The mixture A₅B₃ in a two-dimensional trap, with Gaussian forces

Five bosons A of mass 1 and three bosons B of mass 1 move in ℝ², each with p²/2m + ½mx² (ħ = ω = 1). A pair at distance r has V = 0.2 exp(−r²/4) for AA, V = 0.8 exp(−r²/4) for AB and V = 0 for BB. E is the ground-state energy.

Bounds, including those on the pairs' levels, are rounded outwards (lower ones down, upper ones up). The gap and percentages come from the printed numbers.

The total mass is 5 + 3 = 8. Post's identity makes H − 1 a sum of pair terms ½wp² + ½kr² + V, with k = mm′/8 and w = (m + m′)²/(8mm′). Bazley's projection certifies their levels.
pair | number | k | w | √(wk) | first order | level ≥
AA | 10 | 1/8 | 1/2 | 0.2500 | 0.2500 + 0.1333 | 0.3787
AB | 15 | 1/8 | 1/2 | 0.2500 | 0.2500 + 0.5333 | 0.6924
BB | 3 | 1/8 | 1/2 | 0.2500 | 0.2500 + 0 | 0.2500
So E ≥ 1 + 10 × 0.3787 + 15 × 0.6924 + 3 × 0.2500 = 15.9230.

The internal kinetic energy of A₅ and B₃ can be reshared, since any normalized mix of pᵢ − P/N, pⱼ − P′/N′ and two species' relative momentum is conjugate to r, with P and P′ their total momenta. A share s from N bosons of total mass M gives like pairs w = 4s/M, and n unlike pairs √w = Σ√(s(N − 1)²/Mn) + √((M + M′)²/8MM′n). A gives 0.81 (was 5/8) to AA and 0.19 (was 3/8) to AB; B gives 0.32 (was 5/8) to AB and 0.68 (was 3/8) to BB (0.22 s to optimize).
pair | w, rounded down | √(wk) | first order | level ≥
AA | 0.81 × 4/5 ≥ 0.64800 | 0.2846 | 0.2846 + 0.1275 | 0.4077
AB | [√(0.19 × 16/75) + √(0.32 × 4/45) + √(8/225)]² ≥ 0.31197 | 0.1975 | 0.1975 + 0.5735 | 0.6640
BB | 0.68 × 4/3 ≥ 0.90666 | 0.3366 | 0.3366 + 0 | 0.3366
Now E ≥ 1 + 10 × 0.4077 + 15 × 0.6640 + 3 × 0.3366 = 16.0468.

From above take exp(−½Σar²), with a = 0.12 for AA, 0.044 for AB and 0.15 for BB. A pair has ⟨r²⟩ = R and ⟨exp(−r²/4)⟩ = (1 + R/4)^(−1), where R is its resistance in a network of conductances a. Modes within A have stiffness 5 × 0.12 + 3 × 0.044 = 0.732 and within B have stiffness 5 × 0.044 + 3 × 0.15 = 0.67. Energies are rounded up.
pair | R | (1/2)a(1/m + 1/m′) | (1/2)kR | ⟨V⟩ | all such pairs
AA | 2/0.732 ≈ 2.732 | 0.1200 | 0.1708 | 0.1189 | 4.0970
AB | (4/5)/0.732 + (2/3)/0.67 + 1/0.6600 ≈ 3.603 | 0.0440 | 0.2252 | 0.4209 | 10.3515
BB | 2/0.67 ≈ 2.985 | 0.1500 | 0.1866 | 0 | 1.0098
With the centre of mass, E ≤ 16.4583.

So 16.0468 ≤ E ≤ 16.4583. The gap 0.4115 is 5.5% of the trial state's Σ|⟨V⟩| = 7.50, and resharing closed 23% of Post's. Gaussians of the unrounded widths overshoot the reshared levels by totals of 0.0058 for AA, 0.3809 for AB and 0.0056 for BB, leaving 0.0192 for the trial state's extra kinetic energy and rounding.

Changing only AB gives:
V for AB | A's share to AB | Post | reshared | upper
−0.8 exp(−r²/4) | 0.73 | 0.543 | 0.917 | 0.939
0.4 exp(−r²/4) | 0.27 | 12.989 | 13.037 | 13.082
1.6 exp(−r²/4) | 0.33 | 19.487 | 19.508 | 21.870